Weighted clusters for the spin-1/2 J–Q model on the Shastry–Sutherland lattice, J = (1, 0.5), Q = 1

Spins 1/2 sit on the infinite Shastry–Sutherland lattice (a square lattice with orthogonal diagonal dimers, equivalent to the tiling 3².4.3.4). Its 2D cell has four sites (A1 to A4), and A2(−1,0) is A2 shifted by (−1,0) cells. Each cell's ten bonds form two symmetry classes:
class 1, J₁ = 1: A1–A2, A1–A2(−1,0), A1–A3, A1–A3(0,1), A2–A4, A2–A4(0,1), A3–A4, A3–A4(−1,0) (making a connected net)
class 2, J₂ = 0.5: A1–A4(−1,1), A2–A3 (making dimers)
H = Σ J Sᵢ·Sⱼ − Q Σ R counts each bond once, with Q = 1 and ħ = 1. Each cell has a term R on the rings A1–A2(−1,0)–A4(−1,0)–A3 and A1–A2–A4(0,1)–A3(0,1). On a ring 1–2–3–4, R = Π₁₂Π₃₄ + Π₁₄Π₂₃, with the singlet projector Πᵢⱼ = 1/4 − Sᵢ·Sⱼ. Bound the ground-state energy per site, e.

Bounds are rounded outwards (lower ones down, upper ones up). Unless stated otherwise, gaps and percentages come from the printed numbers.

Let c₁, c₂ be the means of ⟨S·S⟩ over each class and r that of ⟨R⟩ over the rings. Then e = 2c₁ + 0.25 c₂ − 0.5 r. One bond has S·S = −3/4, 1/4 at total spin 0, 1, with levels −0.75, 0.25 in class 1; −0.375, 0.125 in class 2. R lies between 0 and 3/2. Term by term, e ≥ −2 × 0.75 − (1/2) × 0.375 − (1/2) × 1.5 = −2.4375.

Any state bounds e from above. These repeat a unit along the given cell vectors, perhaps with commuting or disjoint gates on top, so that interval arithmetic can evaluate them on the infinite lattice.
optimized unit | repeated by | e ≤
four unentangled spins | (1,0) (0,1) | −0.6875 + 10⁻⁶
one 16-site cluster | (2,0) (0,2) | −0.9374
one 16-site cluster joined by three 4-site gates | (2,0) (0,2) | −0.9939

For Anderson's cluster bound, spread one cell's total couplings, 8 for c₁, 1 for c₂ and −2 for r, over the matching terms in a cluster, to make an operator W. Averaged over its symmetry copies, ⟨W⟩ = 4e in the ground state, so e ≥ λ/4 for its lowest eigenvalue λ. The weights can be tuned, and other terms added with weights that cancel over equivalent places, since neither changes that average. These are six of 50 clusters tried with tuned weights, each the best trade-off of bound and simplicity in its size range, except III, picked as a weaker contrast:
I, A1 with four of its five neighbours and two further sites: A1, A2, A3, A2(−1,0), A3(0,1), A4(−1,0), A4(0,1)
II, A1 with its five neighbours and two further sites: A1, A4(−1,1), A2(−1,0), A3(0,1), A2, A3, A4(−1,0), A4(0,1)
III, a class-1 square with four of its eight neighbours: A1, A2, A4(0,1), A3(0,1), A3, A1(1,0), A2(0,1), A4(−1,1)
IV, A1 with its five neighbours and five further sites: A1, A4(−1,1), A2, A3, A4, A2(−1,0), A3(0,1), A4(−1,0), A4(0,1), A1(1,0), A1(0,−1)
V, A1 with its five neighbours and seven further sites: A1, A4(−1,1), A2, A3, A4, A2(−1,0), A3(0,1), A4(−1,0), A4(0,1), A1(1,0), A1(0,−1), A1(−1,0), A1(0,1)
VI, a class-2 bond with its six neighbours and eight further sites: A1, A4(−1,1), A2(−1,0), A3(0,1), A2, A3, A2(−1,1), A3(−1,1), A1(−1,0), A1(0,1), A4(−1,0), A4(0,1), A1(1,0), A1(0,−1), A4(−2,1), A4(−1,2)

The table has certified lower bounds on e, with the number of free weights in brackets. The gap is from a row's best bound to the best trial state's energy, relative to 0.9314, that state's depth below the infinite-temperature energy −0.0625.
cluster | sites | bonds by class | equal weights | tuned weights | added pair terms | added four-site terms | gap | seconds
I | 7 | 8+1 | −1.3739 | −1.1325 (3) | −1.1156 (4) | −1.1154 (5) | 13% | <0.1
II | 8 | 10+2 | −1.3490 | −1.1311 (5) | −1.1136 (8) | −1.1118 (21) | 13% | 0.2
III | 8 | 8+4 | −1.3270 | −1.2890 (1) | −1.2208 (2) | −1.2093 (3) | 23% | 0.1
IV | 11 | 14+4 | −1.2072 | −1.1011 (8) | −1.0857 (19) | −1.0819 (156) | 9.4% | 41
V | 13 | 16+4 | −1.1603 | −1.0852 (9) | −1.0669 (28) | not run | 7.8% | 3
VI | 16 | 20+7 | −1.1780 | −1.0812 (6) | −1.0615 (18) | not run | 7.3% | 35
On VI, tuned weights close 53% of the gap from −1.1780 and added pair terms 11%. The 7 sites of I beat the 8 of III by 0.0939.

Number the sites of V from 1 to 13. Each row's terms share its weight evenly.
for | terms | equal weight | mean in a ground state of that W | tuned weight
c₁ | 1–3, 1–4 | 1 | −0.336 | 2.6
c₁ | 1–6, 1–7 | 1 | −0.336 | 2.2
c₁ | 2–6, 2–7 | 1 | −0.271 | 0.8
c₁ | 3–5, 4–5 | 1 | −0.289 | 1.2
c₁ | 3–9, 4–8 | 1 | −0.472 | −0.3
c₁ | 3–10, 4–11 | 1 | −0.226 | 1.4
c₁ | 6–8, 7–9 | 1 | −0.467 | −0.8
c₁ | 6–12, 7–13 | 1 | −0.250 | 0.9
c₂ | 1–2 | 0.25 | 0.166 | 0
c₂ | 3–4 | 0.25 | 0.136 | 0.3
c₂ | 8–11, 9–10 | 0.5 | 0.138 | 0.7
r | 1–3–9–7, 1–6–8–4 | −2 | 1.069 | −2
Equal weights let c₁ be −0.472 on 3–9 but −0.226 on the equivalent 3–10. Tuning gives these two terms the weights −0.15 and 0.70, and both means become −0.343 in a mixture of the tuned W's lowest states. For total Sᶻ = 1/2, 3/2, 5/2, 7/2, 9/2, W's lowest levels are −4.3427, −4.3427, −4.3427, −3.4746, −2.3329, and no other sector goes below the least of them. With these rounded weights, interval Cholesky factorization proves W ≥ −4.3427, so e ≥ −1.0857. The table's −1.0852 comes from a separate certificate, with the weights tuned to seven decimals.

That optimum still tells apart operators that the lattice makes equivalent. Added terms equalize the sets (a), (b) and (c) in turn, each the best of up to four tried, using nine of the 19 further free weights.
set | added terms | mean just before its turn | weight
(a) | S·S on 1–8, 1–9 | 0.179 | −0.9
(a) | S·S on 2–12, 2–13 | 0.236 | 0.35
(a) | S·S on 3–7, 4–6 | 0.194 | 0.19
(a) | S·S on 5–10, 5–11 | 0.222 | 0.36
(b) | S·S on 1–10, 1–11 | 0.141 | −0.65
(b) | S·S on 1–12, 1–13 | 0.152 | −0.18
(b) | S·S on 2–8, 2–9 | 0.201 | 0.38
(b) | S·S on 3–6, 4–7 | 0.165 | 0.12
(b) | S·S on 5–8, 5–9 | 0.212 | 0.33
(c) | S·S on 1–5 | 0.175 | −0.33
(c) | S·S on 6–7 | 0.185 | 0.01
(c) | S·S on 8–12, 9–13 | 0.213 | 0.32
The twelve earlier weights are now 2.37, 2.83, 1.22, 0.76, −0.82, 0.82, −0.43, 1.25, 0.2, 0.4, 0.4, −2. With this rounding, W ≥ −4.2715, so e ≥ −1.0679, a gain of 0.0178. With unrounded weights, the three steps bring 46%, 44% and 10% of the gain. The table's −1.0669 comes from a separate certificate, with all 28 free weights tuned to seven decimals.

The best lower bound is the table's entry for VI with added pair terms, whose certificate isn't printed. So −1.0615 ≤ e ≤ −0.9939, which is 0.3064 to 0.3740 below the unentangled state's −0.6875. Diagonalizing 20 sites with periods (2,−1) (1,2) gives an uncertified −1.0498.
uncertified mean | optimum of cluster VI | best trial state | difference × coefficient in e
c₁ | −0.3365 | −0.3265 | 0.0200
c₂ | 0.1685 | 0.1772 | 0.0022
r | 0.8611 | 0.7706 | 0.0453
The last column adds up to 0.0675, which differs from cluster VI's gap of 0.0676 owing to rounding.

Retuning cluster V, without added terms, at other values of Q gives these bounds, beside its uncertified means:
Q | e ≥ | c₁ | c₂ | r
0.25 | −0.7578 | −0.35 | 0.19 | 0.85
0.5 | −0.8654 | −0.35 | 0.18 | 0.87
0.75 | −0.9747 | −0.34 | 0.18 | 0.88
1.25 | −1.1964 | −0.34 | 0.17 | 0.89
1.5 | −1.3082 | −0.34 | 0.17 | 0.90
2 | −1.5329 | −0.34 | 0.16 | 0.90
Used as a trial state at another Q, the original ground state has energy e + (−0.5 r)(Q − 1), which can't be below that row's bound. Since e ≤ −0.9939, Q = 2 gives r ≤ (−1.5329 + 0.9939)/(−0.5) ≤ 1.078 and Q = 0.25 gives r ≥ (−0.7578 + 0.9939)/0.375 ≥ 0.629.